Band bottom of a square array of quantum dots with plane group p4

A particle in the infinite continuum has H = −∇²/(4π²) + V. The cell is spanned by perpendicular vectors of length 1. With centres in fractional coordinates, V = −2 in a square of side 0.14 (parallel to the axes) centred at (0, 0); V = −4 in squares of side 0.28 (parallel to the axes) centred at (0.15, 0.65), (0.35, 0.15), (0.65, 0.85) and (0.85, 0.35); and V = 0 elsewhere. Bound its least energy E₀.

Bounds are rounded outwards (lower ones down, upper ones up), and each term in a sum's upper bound is rounded up. Percentage widths come from the printed numbers.

The squares fill f = 0.14² ≈ 0.01960 and 4×0.28² ≈ 0.3136 of the cell. So ⟨V⟩ ≈ −1.2936, its variance is σ² ≈ 3.423, and −4 ≤ E₀ ≤ −1.293. Wave vectors are listed in the reciprocal basis, so exp(2πi G·r) is periodic for integers G = (h, j), and |G|² = h² + j². The ground state is periodic, and every wave but the constant has kinetic energy t = |G|² ≥ 1. Temple's bound fails, since 1 − 4 doesn't exceed ⟨V⟩. Capping all those t at 1 lowers H to 1 + V minus the projector on the constant. So E is a lower bound if 1 + V − E is positive, with harmonic mean at least 1. At E = −3.374 that mean is 1/(0.0196/2.374 + 0.3136/0.374 + 0.6668/4.374) ≈ 1.0008.

The Fourier coefficients are V(G) = Σ V f F S, where F is the product of sin x/x at x = π × side × each Cartesian component of G, and S is the mean of exp(−2πi G·r) over the centres. Let w sum |V(G)|² over a set of equivalent G, so that by Parseval the w total σ². Off the constant, H ≥ t − 4, so by the Schur complement any E below −3 with Σ w/(t − 4 − E) ≤ ⟨V⟩ − E is a lower bound. Try E = −3.008, with F and w calculated from unrounded values:

G | count | t | F | S | w | w/(t − 0.992) ≤
(1, 0) | 4 | 1 | 0.968, 0.876 | 1, 0 | 0.0057603 | 0.7201
(1, 1) | 4 | 2 | 0.937, 0.767 | 1, −0.345 | 0.34995 | 0.3472
(2, 0) | 4 | 4 | 0.876, 0.558 | 1, −0.309 | 0.1326 | 0.0441
(2, 1) | 4 | 5 | 0.848, 0.489 | 1, 0.769 | 1.021 | 0.2548
(1, 2) | 4 | 5 | 0.848, 0.489 | 1, −0.769 | 0.7702 | 0.1922
(2, 2) | 4 | 8 | 0.767, 0.312 | 1, 0.095 | 0.0182 | 0.0026
(3, 0) | 4 | 9 | 0.734, 0.183 | 1, 0 | 0.00331 | 0.0005
(3, 1) | 4 | 10 | 0.711, 0.160 | 1, 0.559 | 0.0784 | 0.0088
(1, 3) | 4 | 10 | 0.711, 0.160 | 1, 0.559 | 0.0784 | 0.0088

The remaining 0.965, or 28% of σ², has t ≥ 13 and adds at most 0.0804. The total, 1.6595, is under ⟨V⟩ − E ≥ 1.7143, so E₀ ≥ −3.008, which beats −3.374.

Now keep all waves below t = Λ, and write [g] for a function's matrix in them. Schur's bound subtracts ([V²] − [V]²)/(Λ − 4 − E) from [V]. Capping the kinetic energy at Λ replaces [V] by [1/(Λ + V − E)]⁻¹ − Λ + E, since a positive g is at least [1/g]⁻¹. Either way, E is a lower bound if t plus that matrix has no eigenvalue below E.

waves | Λ | Ritz (upper) | Schur | capped | width/(⟨V⟩ − E₀) | time
1 | 1 | −1.29 | −4.19 | −3.38 | 306% | 5 ms
9 | 4 | −1.43 | −2.76 | −2.35 | 135% | 5 ms
21 | 8 | −1.91 | −2.18 | −2.10 | 28% | 5 ms
69 | 25 | −1.961 | −2.004 | −2.001 | 5.9% | 14 ms
193 | 64 | −1.9743 | −1.9831 | −1.9829 | 1.3% | 60 ms
593 | 193 | −1.9769 | −1.9785 | −1.9785 | 0.23% | 0.8 s

So −1.9785 ≤ E₀ ≤ −1.9769. The table's percentages take ⟨V⟩ − E₀ as 0.6833. From 69 waves on, the width falls about as Λ^−1.6. The Ritz state has kinetic energy 0.66, and 0.42% and 66% of its weight in the two sets of squares, which fill 2.0% and 31%.

Second-order perturbation theory has Σw/t ≈ 0.0058 + 0.1750 + 0.0332 + 0.2042 + 0.1540 + 0.0023 + 0.0004 + 0.0078 + 0.0078, plus at most 0.0743. Its energy, in [−1.959, −1.884], is provably too high.

At other strengths:

V scaled by | ⟨V⟩ | capped, one wave | E₀ from 193 waves
−1 | 1.294 | 0.280 | [0.8297, 0.8350]
0.25 | −0.323 | −0.565 | [−0.3641, −0.3635]
1 | −1.294 | −3.374 | [−1.9829, −1.9743]
4 | −5.174 | −15.328 | [−12.281, −12.214]